Raising a 2-RDM bound without knowing the answer: 8 electrons in 7 orbitals of cyclopropylamine with its N–C2 bond stretched to 2.95 Å

Cyclopropylamine (C₃H₇N, SMILES NC1CC1, with its heavy atoms numbered from the left), with its N–C2 bond stretched from 1.43 to 2.95 Å. Bond lengths in Å: C2–C4 1.51; N–H5 1.01. We keep 8 electrons in 7 localized RHF/cc-pVDZ orbitals, and freeze the other 24. Filled in the mean field: 1 = σ(N–H5), 2 = σ(C2–C4), 3 = σ(N–C2), 4 = sp(N). Empty: 5 = σ*(N–C2), 6 = σ*(C2–C4), 7 = σ*(N–H5).

H = Σ h_pq E_pq + ½ Σ (pq|rs)(E_pq E_rs − δ_qr E_ps), where E_pq = a_p†a_q + b_p†b_q, and a and b annihilate up and down electrons. Our bounds are for this finite model, defined by these rounded integrals, with h_pq = h_qp, (pq|rs) = (qp|rs) = (rs|pq) and all others zero. Repulsion integrals under 12 were replaced by their mean field. All energies are in millihartree.
h11 = −3593, h22 = −2507, h33 = −2782, h44 = −3387, h55 = −2618, h66 = −1665, h77 = −2523, h12 = −1, h13 = −38, h14 = −201, h17 = −445, h23 = −19, h25 = 16, h26 = −174, h34 = −66, h35 = −462, h36 = 53, h37 = −32, h45 = −33, h47 = −50, h56 = 164, h57 = 3, h67 = −1
(11|11) = 773, (11|22) = 150, (11|33) = 385, (11|44) = 513, (11|55) = 340, (11|66) = 151, (11|77) = 676, (22|22) = 660, (22|33) = 276, (22|44) = 157, (22|55) = 359, (22|66) = 602, (22|77) = 146, (33|33) = 409, (33|44) = 417, (33|55) = 407, (33|66) = 274, (33|77) = 359, (44|44) = 760, (44|55) = 376, (44|66) = 159, (44|77) = 498, (55|55) = 461, (55|66) = 360, (55|77) = 320, (66|66) = 600, (66|77) = 147, (77|77) = 656
(13|13) = 26, (14|14) = 29, (15|15) = 20, (17|17) = 166, (23|23) = 13, (25|25) = 18, (26|26) = 148, (34|34) = 36, (35|35) = 178, (36|36) = 14, (37|37) = 13, (45|45) = 31, (47|47) = 35, (56|56) = 22, (57|57) = 12
(11|14) = 22, (11|17) = 53, (11|26) = 13, (11|35) = 172, (11|36) = −25, (11|37) = 16, (11|47) = 42, (11|56) = −24, (22|25) = 13, (22|26) = 13, (22|35) = −129, (22|36) = 38, (22|56) = 14, (33|13) = 15, (33|17) = 76, (33|23) = 14, (33|25) = −14, (33|26) = 49, (33|34) = 18, (33|35) = 45, (33|45) = 16, (33|56) = −13, (44|14) = 32, (44|17) = 138, (44|26) = 18, (44|35) = 186, (44|36) = −30, (44|47) = −15, (44|56) = −25, (44|57) = −18, (55|17) = 72, (55|23) = 13, (55|26) = 81, (55|34) = 13, (55|35) = −24, (55|45) = 15, (66|35) = −128, (66|36) = 34, (66|56) = 18, (77|17) = 19, (77|26) = 12, (77|35) = 156, (77|36) = −23, (77|37) = 13, (77|47) = 32, (77|56) = −22
(13|15) = 22, (13|34) = 14, (13|37) = 12, (13|45) = 14, (13|57) = 13, (14|17) = 19, (14|47) = 22, (15|34) = 13, (15|37) = 12, (15|45) = 13, (15|57) = 13, (17|35) = 58, (17|47) = −12, (23|25) = −14, (23|26) = 20, (25|56) = 17, (26|35) = −43, (34|45) = 33, (35|36) = −20, (35|56) = −20, (37|57) = 12

We want a good lower bound on the energy E of the lowest singlet, and will compare with a trial state only at the end. The variational 2-RDM (two-electron reduced density matrix) lower bound, or bootstrap, is a semidefinite program. Its unknowns are the one- and two-body moments (expectation values), and it minimizes ⟨H⟩ under conditions that the true state meets. The moments that it finds, the minimizer, need not be those of any state. They can be taken real, and averaged over spin rotations. We start with the sum rules ⟨N⟩ = 8, ⟨E_pq N⟩ = 8⟨E_pq⟩ and ⟨S²⟩ = 0, and with ⟨O†O⟩ ≥ 0 for every O that removes two electrons (the P condition), adds two (Q) or moves one (G). At each step we try further conditions, going on to larger ones, up to a limit, if none gains much. We shortlist them by their results, and from that list keep the cheapest that gains at least two thirds as much as the best.

For orbital 1, say, α1 = a1†a1, β1 = b1†b1, α1′ = 1 − α1, n1 = E11, m1 = 2 − n1, S1 is its spin, and z1 and s1 project on zero and single occupation. Numbers are computed in floating point unless they are called proved. Proved bounds are rounded outwards. Unproved energies and gains can be off by 1 in their last digit, as we round them so that they add up. Working uses the printed numbers, an expectation value given without working uses the unrounded moments, and a 0 may be a small number rounded.

Step 1. P, Q and G give −14673.199. We show a few of the moments, rounded, in units of 10⁻⁴.
moment | meaning | minimizer
n5 | electrons in σ*(N–C2) | 3300
m3 | holes in σ(N–C2) | 3279
n6 | electrons in σ*(C2–C4) | 274
m3n5 | holes in σ(N–C2) times electrons in σ*(N–C2) | 6298
m1n7 | holes in σ(N–H5) times electrons in σ*(N–H5) | 434
m2n6 | holes in σ(C2–C4) times electrons in σ*(C2–C4) | 358
S5·S6 | spin correlation of σ*(N–C2) and σ*(C2–C4) | −69
S3·S5 | spin correlation of σ(N–C2) and σ*(N–C2) | −64
S4·S5 | spin correlation of sp(N) and σ*(N–C2) | −32
E53² | a pair from σ(N–C2) to σ*(N–C2) | −7002
E71² | a pair from σ(N–H5) to σ*(N–H5) | −1919
E62² | a pair from σ(C2–C4) to σ*(C2–C4) | −1782

Erdahl's T1 condition is ⟨O†O + OO†⟩ ≥ 0 for any sum O of products of three annihilators. The three-body terms cancel. T2 is like T1, but for products of a creator followed by two annihilators. The negative eigenvalues of the whole T1 matrix, over spin orbitals, add up to −1167 in those units, with most weight on products of the orbitals 256 (26%), 137 (24%), 357 (5%) and 147 (4%). Those of T2 add up to −4772, led by 5†17 (7%), 3†26 (7%), 5†37 (4%) and 5†35 (3%).

To find the numbered tests, we scan thousands of simple inequalities at the minimizer, and pick a few that it breaks, favouring short ones with a large estimated gain.

(1) X = α5 + α6 − α2′ takes integer values, so X(X − 1) ≥ 0.
⟨½X(X − 1)⟩ = ⟨α2′ − α2′α5 − α2′α6 + α5α6⟩ = 96 − 55 − 94 + 17 = −36, which is impossible.

(2) W = S5·S7 − 2 S3·S7 vanishes unless σ*(N–H5) has an unpaired electron. If only orbital 5 has one too, W ≥ −¾, and if only 3 has, W ≥ −½. If both have, W is −¼ in the quartet and ¼ ± ½√7 in the doublets. So, rounding down, W ≥ −(9/8) s7.
⟨(9/8) s7 + S5·S7 − 2 S3·S7⟩ = (9/8)(17) + (−15) − 2(10) ≈ −15.9, which is impossible.

T2′ extends T2 by letting each of its two squares add its own single annihilators, on any of the same orbitals, to O. Braces limit O to some orbitals. Three sets in braces give the orbitals for each of O's three factors. Doublet or quartet limits O to that spin. We can ask that a few orbitals have a positive reduced density matrix, with only the electron numbers and spins that the other orbitals can complete. Its higher moments are new unknowns, shared with any other condition on those orbitals.
A condition's cost is its number of Lagrange multipliers: one for an equation or inequality, and r(r + 1)/2 for each spin block with r rows, which makes 3724 for P, Q and G. Its least eigenvalue is that of its matrix at the current minimizer, in the moments' units, with a row for each distinct product of operators. Its gain is the rise in the bound when we add it and solve again. A density matrix has a row for each allowed state. Higher moments are chosen to make the least eigenvalue as large as possible, even where kept conditions share them.
To search for good orbitals for a type of condition, we estimate the gains of many choices, solve with up to three of the most promising, and list the best. Other candidates may just take the orbitals of a numbered test. In all we solve with 13 conditions, and list 7.
condition | cost | least eigenvalue | gain
(1) alone | 1 | – | 0.385
(1) for every choice of orbitals | 35 | – | 0.385
T1 on {2,5,6} | 37 | −37 | 0.455
density matrix of {3,5,7} | 105 | −0.95 | 0.071
doublet T1 on {5,7}{1,3,4}{1,3,4} | 171 | −45 | 0.818
doublet T2 on {1,2,3,5,6}†{1,7}{1,7} | 210 | −49 | 0.786
T2′ on {5,7}†{7}{1,3,5} | 231 | −33 | 0.614
We keep doublet T1 on {5,7}{1,3,4}{1,3,4}, and the bound rises to −14672.381.

Step 2. The unit is now 10⁻⁵. From here on we mostly pick moments that have changed a lot, or that a test below depends on.
moment | meaning | last minimizer | minimizer
m1m2 | holes in σ(N–H5) times holes in σ(C2–C4) | 460 | 1795
m2n7 | holes in σ(C2–C4) times electrons in σ*(N–H5) | 591 | 2011
S5·S7 | spin correlation of σ*(N–C2) and σ*(N–H5) | −153 | −217
E53 | an electron from σ(N–C2) to σ*(N–C2) | −5725 | −6316
E52E23 | electrons from σ(C2–C4) to σ*(N–C2) and from σ(N–C2) to σ(C2–C4) | 405 | 497

The negative eigenvalues of T1 add up to −10451, led by 256 (13%), 137 (9%), 267 (5%) and 236 (5%). Those of T2 add up to −50392, led by 3†26 (3%), 5†35 (3%), 5†17 (3%) and 7†17 (3%).

(3) This tests the amplitude for moving an electron from σ(N–C2) to σ*(N–C2) with the T2 operators u = b2†a2b5, v = b2†a2b3 and w = b2†b3a6, writing (u,v) for ⟨u†v + vu†⟩.
(u,u) = ⟨α2β2′β5 + α2′β2β5′⟩ = ⟨α2′ − α2′β2′ − α2′β5 + β2′β5⟩ = 948 − 852 − 428 + 387 = 55
(v,v) = ⟨α2β2′β3 + α2′β2β3′⟩ = ⟨β2′ − α2′β2′ + α2′β3′ − β2′β3′⟩ = 948 − 852 + 320 − 313 = 103
(w,w) = ⟨β2′β3α6 + β2β3′α6′⟩ = ⟨β3′ − β2′β3′ + β2′α6 − β3′α6⟩ = 16563 − 313 + 834 − 607 = 16477
(u,v) = ⟨−b5†b3α2′ + b5†b3β2′⟩ = −(−30) + 109 = 139
(u,w) = ⟨−a6†b3†b5a2⟩ = 810
(v,w) = ⟨−a6†a2β2′ + a6†a2β3′⟩ = −130 + (−599) = −729
For O = 11u − 9v − w, (O,O) = 121(55) + 81(103) + 16477 − 198(139) − 22(810) + 18(−729) = −26989, which is impossible.

(4) X = α5 + α6 + α7 − α2′ − β7 takes integer values, so X(X − 1) ≥ 0.
⟨½X(X − 1)⟩ = ⟨α2′ + β7 − α2′α5 − α2′α6 − α2′α7 + α2′β7 + α5α6 + α5α7 − α5β7 + α6α7 − α6β7 − α7β7⟩ = 948 + 1240 − 387 − 935 − 508 + 498 + 295 + 423 − 568 + 504 − 499 − 1055 = −44, which is impossible.

We solve with 27 conditions, and list 11.
condition | cost | least eigenvalue | gain
(3) alone | 1 | – | 0.047
(4) alone | 1 | – | 0.010
T2′ on {2,6} | 81 | −7.2 | 0.004
T1 on {2,3,5,6} | 220 | −329 | 0.362
T2′ on {1,5,7}†{7}{1,3,5} | 396 | −205 | 0.180
doublet T2 on {1,7}†{1,7}{1,3,5,6} | 465 | −314 | 0.410
doublet T1 on {2,3,6}{2,4,5}{2,5,6} | 465 | −324 | 0.346
T2′ on {2,5,6} | 606 | −166 | 0.146
T1 on {1,3,4,5,7} | 875 | −263 | 0.904
density matrix of {1,3,5,7} | 902 | −9.2 | 0.992
T2′ on {1,5,7}†{1,7}{1,3,5,7} | 1110 | −352 | 0.644
We keep T1 on {1,3,4,5,7}, and the bound rises to −14671.477.

Step 3.
moment | meaning | last minimizer | minimizer
m2 | holes in σ(C2–C4) | 1895 | 1894
z2 | σ(C2–C4) empty | 852 | 856
S2·S7 | spin correlation of σ(C2–C4) and σ*(N–H5) | −16 | 39
S3·S7 | spin correlation of σ(N–C2) and σ*(N–H5) | 9 | 62
E53E63 | electrons from σ(N–C2) to σ*(N–C2) and from σ(N–C2) to σ*(C2–C4) | 11114 | 11302

The negative eigenvalues of T1 add up to −11276, led by 256 (10%), 236 (6%), 356 (6%) and 137 (5%). Those of T2 add up to −60055, led by 7†16 (3%), 1†27 (3%), 3†26 (3%) and 7†17 (2%).

(5) The spin of σ*(C2–C4) can couple to σ(C2–C4) only while that holds one electron, and S2·S6 is −¾ in a singlet and ¼ in a triplet. So S2·S6 ≥ −¾ s2.
⟨¾ s2 + S2·S6⟩ = ¾(183) + (−152) = −14.75, which is impossible.

We solve with 18 conditions, and list 8.
condition | cost | least eigenvalue | gain
density matrix of {2,6} | 15 | −2.9 | 0.010
(5) for every choice of orbitals | 42 | – | 0.008
T2′ on {2,6} | 81 | −12 | 0.010
doublet T2 on {2,3,5}†{2,6}{2,3,6} | 300 | −278 | 0.118
doublet T1 on {2,5}{2,3,6}{3,4,5} | 351 | −308 | 0.273
T1 on {2,3,4,5,6} | 875 | −338 | 0.613
density matrix of {1,3,5,7} | 902 | −2.8 | 0.399
T2′ on {2,6,7}†{2,3}{2,3,5,6} | 1201 | −308 | 0.174
We keep T1 on {2,3,4,5,6}, and the bound rises to −14670.864.

Step 4.
moment | meaning | last minimizer | minimizer
n7 | electrons in σ*(N–H5) | 2393 | 2357
m2m3 | holes in σ(C2–C4) times holes in σ(N–C2) | 1360 | 682
S1·S6 | spin correlation of σ(N–H5) and σ*(C2–C4) | 93 | 16
S1·S7 | spin correlation of σ(N–H5) and σ*(N–H5) | −100 | −105
E53² | a pair from σ(N–C2) to σ*(N–C2) | −69767 | −70011

The negative eigenvalues of T1 add up to −6465, led by 267 (11%), 135 (8%), 236 (7%) and 167 (6%). Those of T2 add up to −35589, led by 7†17 (3%), 7†35 (2%), 6†35 (2%) and 3†17 (2%).

(6) The spin of σ*(N–H5) can't pair fully with σ(N–H5) and σ*(N–C2) at once. They have spin j ≤ 1, and its product with a spin ½ is at least −(j + 1)/2. So S7·(S1 + S5) ≥ −s7.
⟨s7 + S1·S7 + S5·S7⟩ = 316 + (−105) + (−235) = −24, which is impossible.

A triangle inequality says that the probabilities of an occupation pattern on three spin orbitals and of its opposite have a nonnegative sum. The stability condition is ⟨[O†, [H, O]]⟩ ≥ 0 for every combination O of the E_pq, which keeps N and S and so can't lower the energy.
We solve with 19 conditions, and list 10.
condition | cost | least eigenvalue | gain
T2′ on {5,7} | 81 | −2.8 | 0.001
(6) for every choice of orbitals | 105 | – | 0.011
density matrix of {1,5,7} | 105 | −2.0 | 0.073
doublet T1 on {6,7}{1,2,3}{3,5,6} | 496 | −99 | 0.021
T2′ on {1,7}†{1,7}{1,3,5,7} | 583 | −39 | 0.052
all triangle inequalities | 728 | 1.1 | 0.000
T1 on {1,3,5,6,7} | 875 | −159 | 0.034
density matrix of {1,3,5,7} | 902 | −2.2 | 0.368
stability condition | 1225 | – | 0.000
doublet T2 on {1,5,7}†{1,3,5}{1,3,4,7} | 1830 | −75 | 0.189
We keep the density matrix of {1,3,5,7}, and the bound rises to −14670.496.

Step 5. The unit is now 10⁻⁴.
moment | meaning | last minimizer | minimizer
m3n7 | holes in σ(N–C2) times electrons in σ*(N–H5) | 175 | 124
n5n7 | electrons in σ*(N–C2) times electrons in σ*(N–H5) | 184 | 129
E53² | a pair from σ(N–C2) to σ*(N–C2) | −7001 | −7010
E53m1 | an electron from σ(N–C2) to σ*(N–C2), times holes in σ(N–H5) | 8 | −8
E63m1 | an electron from σ(N–C2) to σ*(C2–C4), times holes in σ(N–H5) | −36 | −58

The negative eigenvalues of T1 add up to −465, led by 267 (15%), 135 (10%), 137 (7%) and 167 (6%). Those of T2 add up to −2607, led by 1†26 (3%), 7†17 (3%), 6†35 (2%) and 3†35 (2%).

(7) This tests the amplitude for moving an electron from σ(N–C2) to σ*(C2–C4) with the T2 operators u = b1†a2a6, v = b1†a2a3 and w = b1†a2a5.
(u,u) = ⟨β1′α2α6 + β1α2′α6′⟩ = ⟨α2′ − β1′α2′ + β1′α6 − α2′α6⟩ = 91 − 41 + 43 − 89 = 4
(v,v) = ⟨β1′α2α3 + β1α2′α3′⟩ = ⟨β1′ − β1′α2′ − β1′α3′ + α2′α3′⟩ = 104 − 41 − 32 + 19 = 50
(w,w) = ⟨β1′α2α5 + β1α2′α5′⟩ = ⟨α2′ − β1′α2′ + β1′α5 − α2′α5⟩ = 91 − 41 + 30 − 29 = 51
(u,v) = ⟨a6†a3β1′ − a6†a3α2′⟩ = −18 − 2 = −20
(u,w) = ⟨a6†a5β1′ − a6†a5α2′⟩ = −21 − (−5) = −16
(v,w) = ⟨a5†a3β1′ − a5†a3α2′⟩ = −2 − 1 = −3
For O = 5u + 2v + w, (O,O) = 25(4) + 4(50) + 51 + 20(−20) + 10(−16) + 4(−3) = −221, which is impossible.

We solve with 23 conditions, and list 12. From a long list like this one we also drop some at random, but never the best of all.
condition | cost | least eigenvalue | gain
(7) alone | 1 | – | 0.010
T2 on {1}†{2}{3,5,6} | 27 | −8.7 | 0.015
doublet T2 on {1,5,7}†{1,3,5}{1,3,4,7} | 1830 | −0.34 | 0.001
T2′ on {2,3,5,6}†{2,5,6}{3,5,6} | 2380 | −5.4 | 0.058
T1 on {1,3,4,5,6,7} | 2695 | −22 | 0.134
T2′ on {2,3,5,6} | 2928 | −6.0 | 0.093
T2 on {1,2,3,4,5,6}†{2,6}{1,3,5,6} | 4998 | −33 | 0.128
doublet T2 on {1,2,3,5,6}†{2,5,6}{1,3,5,6} | 5050 | −31 | 0.095
all of T1 | 6958 | −32 | 0.241
T2′ on {1,3,4,5,7} | 10455 | −12 | 0.329
T2′ on {2,3,4,5,6,7}†{2,3,5}{1,3,5,6} | 10530 | −21 | 0.429
T2 on {1,2,3,4,5,6,7}†{1,3,5}{2,3,5,6} | 11886 | −16 | 0.289
The last addition has cut the gain of doublet T2 on {1,5,7}†{1,3,5}{1,3,4,7} from 0.189 to 0.001. We keep T2′ on {1,3,4,5,7}, and the bound rises to −14670.167.

We stop here, at our limit of five steps.

How much is still missing? The bound has risen by 3.032, while the sum of T2's negative eigenvalues, in units of 10⁻³, has gone from −477 to −283. But that sum can't see what T2 itself misses, so a small one doesn't mean a small gap. To know, we need an upper bound.
A configuration lists the number of electrons in each orbital. The upper bound comes from a trial state, here the lowest singlet eigenvector, at −14669.163. Its main configurations, with their weights rounded down, are 2222000 80.7%, 2202200 14.7%, 2212100 0.86%, 2202110 0.72%, 0222002 0.65%, 2022020 0.62%. So the gap was 4.036 and is now 1.004, with 75% of it closed.

These five additions cost 13278. Leaving out each addition in turn would lose 0.000, 0.000, 0.546, 0.004 and 0.329. So T1 on {1,3,4,5,7}, for one, could now be dropped. For comparison, P, Q and G would leave 1.346 with all of T1 at a cost of 6958, or 0.074 with all of T2′ at a cost of 74781.

For the conditions that we kept, the Lagrange multipliers write H as a constant plus terms with nonnegative expectation values (a sum-of-squares certificate, too long to print). Rounding them and the trial state, checking in exact arithmetic and rounding the result outwards proves −14670.167 ≤ E ≤ −14669.163.
Evaluating the certificate in the trial state shows where the remaining gap is, rounded so as to add up: 0.021 in P, 0.054 in Q, 0.525 in G, 0.004 in T1 on {1,3,4,5,7}, 0.166 in T1 on {2,3,4,5,6}, 0.013 in the density matrix of {1,3,5,7} and 0.221 in T2′ on {1,3,4,5,7}. The other condition has under 0.001.